A massless particle in a sum of two powers in two dimensions: local-energy bounds for a nonlocal operator

In the continuum in two dimensions (ħ = c = 1), H = |p| + V(r), where |p| = √(−∇²) and V = r^(3/2) + √r. Bound the lowest level E for m = 0, |m| = 1 and |m| = 3. Gaps are relative to the kinetic energy.

Bounds are rounded outwards (lower ones down, upper ones up). Gaps come from the printed numbers.

Dividing out r^|m| turns each sector into the radial problem in D = 2 + 2|m| dimensions. The kernel of |p| is negative off the diagonal, so Barta's inequality survives: E ≥ inf L, with L = V + (|p|ψ)/ψ, for any positive ψ. Take ψ = z^h Q(z), with z = a²/(a² + r²), h = (D + 1)/2 and a polynomial Q. Since z^h is the Poisson kernel, |p| acts on it by a derivative in a, and further derivatives give |p|z^(h+j) = z^h Tⱼ(z)/a, with T₀ = 2hz − 1 and Tⱼ₊₁ = Tⱼ + [Tⱼ/2 − (1 − z)(hTⱼ + zTⱼ′)]/(h + j). For each number of terms, a is chosen anew and linear programs choose Q, which is rounded to integers, and interval arithmetic proves each infimum. The tables show L at a few radii, the Ritz upper bound from the same functions, and the gap between the two bounds.

For m = 0, D = 2, and the recursion starts with T₀ = −1 + 3z, T₁ = −1/3 − 2z + 5z², T₂ = −1/5 − 3z/5 − 3z² + 7z³ and T₃ = −1/7 − 12z/35 − 6z²/7 − 4z³ + 9z⁴.
- a = 0.8 and Q = 1 give L = V + (−5 + 15z)/4 ≥ 2.2, tightest at r ≈ 0.93. This ψ has ⟨|p|⟩ = 5/4 and ⟨V⟩ ≈ 1.3412.
- a = 0.8 and Q = 5 − z give L = V + (−70 + 255z − 75z²)/(12Q) ≥ 2.29, tightest at r ≈ 0 and 0.90.
- a = 0.6 and Q = 29 − 36z + 16z² give L = V + (−101 + 747z − 1140z² + 560z³)/(3Q) ≥ 2.427, tightest at r ≈ 0.30.
- a = 0.8 and Q = 8 + 19z − 37z² + 19z³ give L = V + (−1013 + 177z + 19920z² − 35175z³ + 17955z⁴)/(84Q) ≥ 2.452, tightest at r ≈ 0.42 and 1.0.
- a = 0.8 and Q = 1 + 8614z − 24841z² + 34584z³ − 24694z⁴ + 7280z⁵ give L ≥ 2.499, tightest at r ≈ 0, 0.39 and 0.97.
terms | L(0.12) | L(0.3) | L(0.6) | L(1.5) | L(3) | lower | upper | gap | lower bound's time
1 | 2.81 | 2.75 | 2.39 | 2.64 | 5.93 | 2.2 | 2.592 | 32% | 7 ms
2 | 2.62 | 2.65 | 2.43 | 2.76 | 6.03 | 2.29 | 2.592 | 25% | 0.1 s
3 | 2.608 | 2.427 | 2.517 | 2.813 | 6.037 | 2.427 | 2.578 | 12% | 0.2 s
4 | 2.692 | 2.503 | 2.492 | 2.685 | 5.721 | 2.452 | 2.5371 | 7.0% | 0.2 s
6 | 2.696 | 2.518 | 2.505 | 2.573 | 4.156 | 2.499 | 2.5344 | 2.9% | 0.4 s
With up to eight terms Ritz reaches 2.5342, which leaves a gap of 2.9% of the kinetic energy, itself about 1.22.

For |m| = 1, D = 4, and the recursion starts with T₀ = −1 + 5z, T₁ = −1/5 − 2z + 7z², T₂ = −3/35 − 3z/7 − 3z² + 9z³ and T₃ = −1/21 − 4z/21 − 2z²/3 − 4z³ + 11z⁴.
- a = 1 and Q = 1 give L = V + (−1 + 5z) ≥ 3.45, tightest at r ≈ 1.2. This ψ has ⟨|p|⟩ = 2 and ⟨V⟩ ≈ 1.8223.
- a = 1.2 and Q = 3 + 2z give L = V + (−17 + 55z + 70z²)/(6Q) ≥ 3.57, tightest at r ≈ 1.1.
- a = 0.8 and Q = 20 − 31z + 15z² give L = V + (−528 + 5445z − 9170z² + 4725z³)/(28Q) ≥ 3.662, tightest at r ≈ 1.2.
- a = 1 and Q = 7 + 18z − 40z² + 21z³ give L = V + (−286 + 425z + 8120z² − 15540z³ + 8085z⁴)/(35Q) ≥ 3.697, tightest at r ≈ 0.52 and 1.2.
- a = 1 and Q = 1 + 21535z − 59646z² + 74811z³ − 47770z⁴ + 12882z⁵ give L ≥ 3.732, tightest at r ≈ 0, 0.57 and 1.2.
terms | L(0.2) | L(0.5) | L(1) | L(2) | L(5) | lower | upper | gap | lower bound's time
1 | 4.34 | 4.06 | 3.50 | 4.24 | 12.61 | 3.45 | 3.823 | 20% | 6 ms
2 | 4.00 | 3.92 | 3.59 | 4.36 | 12.68 | 3.57 | 3.805 | 13% | 0.1 s
3 | 4.125 | 3.692 | 3.687 | 4.379 | 12.678 | 3.662 | 3.802 | 7.4% | 0.2 s
4 | 3.998 | 3.703 | 3.720 | 4.281 | 12.449 | 3.697 | 3.7677 | 3.8% | 0.2 s
6 | 3.940 | 3.736 | 3.737 | 4.113 | 10.399 | 3.732 | 3.7661 | 1.8% | 0.5 s
With up to eight terms Ritz reaches 3.7656, which leaves a gap of 1.8% of the kinetic energy, itself about 1.88.

For |m| = 3, D = 8, and the recursion starts with T₀ = −1 + 9z, T₁ = −1/9 − 2z + 11z², T₂ = −1/33 − 3z/11 − 3z² + 13z³ and T₃ = −5/429 − 12z/143 − 6z²/13 − 4z³ + 15z⁴.
- a = 1.5 and Q = 1 give L = V + (−2 + 18z)/3 ≥ 5.33, tightest at r = 0. This ψ has ⟨|p|⟩ = 8/3 and ⟨V⟩ ≈ 2.9219.
- a = 1.5 and Q = 7 + z give L = V + (−128 + 1098z + 198z²)/(27Q) ≥ 5.37, tightest at r ≈ 1.4.
- a = 1.2 and Q = 7 − 12z + 6z² give L = V + (−965 + 14085z − 24750z² + 12870z³)/(198Q) ≥ 5.432, tightest at r ≈ 1.3.
- a = 1.5 and Q = 1 − 30z + 494z² − 1128z³ + 980z⁴ − 297z⁵ give L ≥ 5.5, tightest at r ≈ 0.95 and 1.7.
- With four terms the search removed under 15% of the error, so no bound is listed.
terms | L(0.25) | L(0.8) | L(1.5) | L(3) | L(8) | lower | upper | gap | lower bound's time
1 | 5.80 | 5.61 | 5.40 | 7.46 | 24.99 | 5.33 | 5.589 | 9.1% | 7 ms
2 | 5.86 | 5.64 | 5.39 | 7.44 | 24.98 | 5.37 | 5.559 | 6.6% | 0.1 s
3 | 6.274 | 5.456 | 5.449 | 7.428 | 24.96 | 5.432 | 5.5459 | 4.0% | 0.3 s
6 | 5.908 | 5.520 | 5.505 | 6.278 | 18.59 | 5.5 | 5.5213 | 0.74% | 0.5 s
With up to eight terms Ritz reaches 5.5212, which leaves a gap of 0.74% of the kinetic energy, itself about 2.86.

The step from m = 0 to |m| = 1 is between 1.197 and 1.267.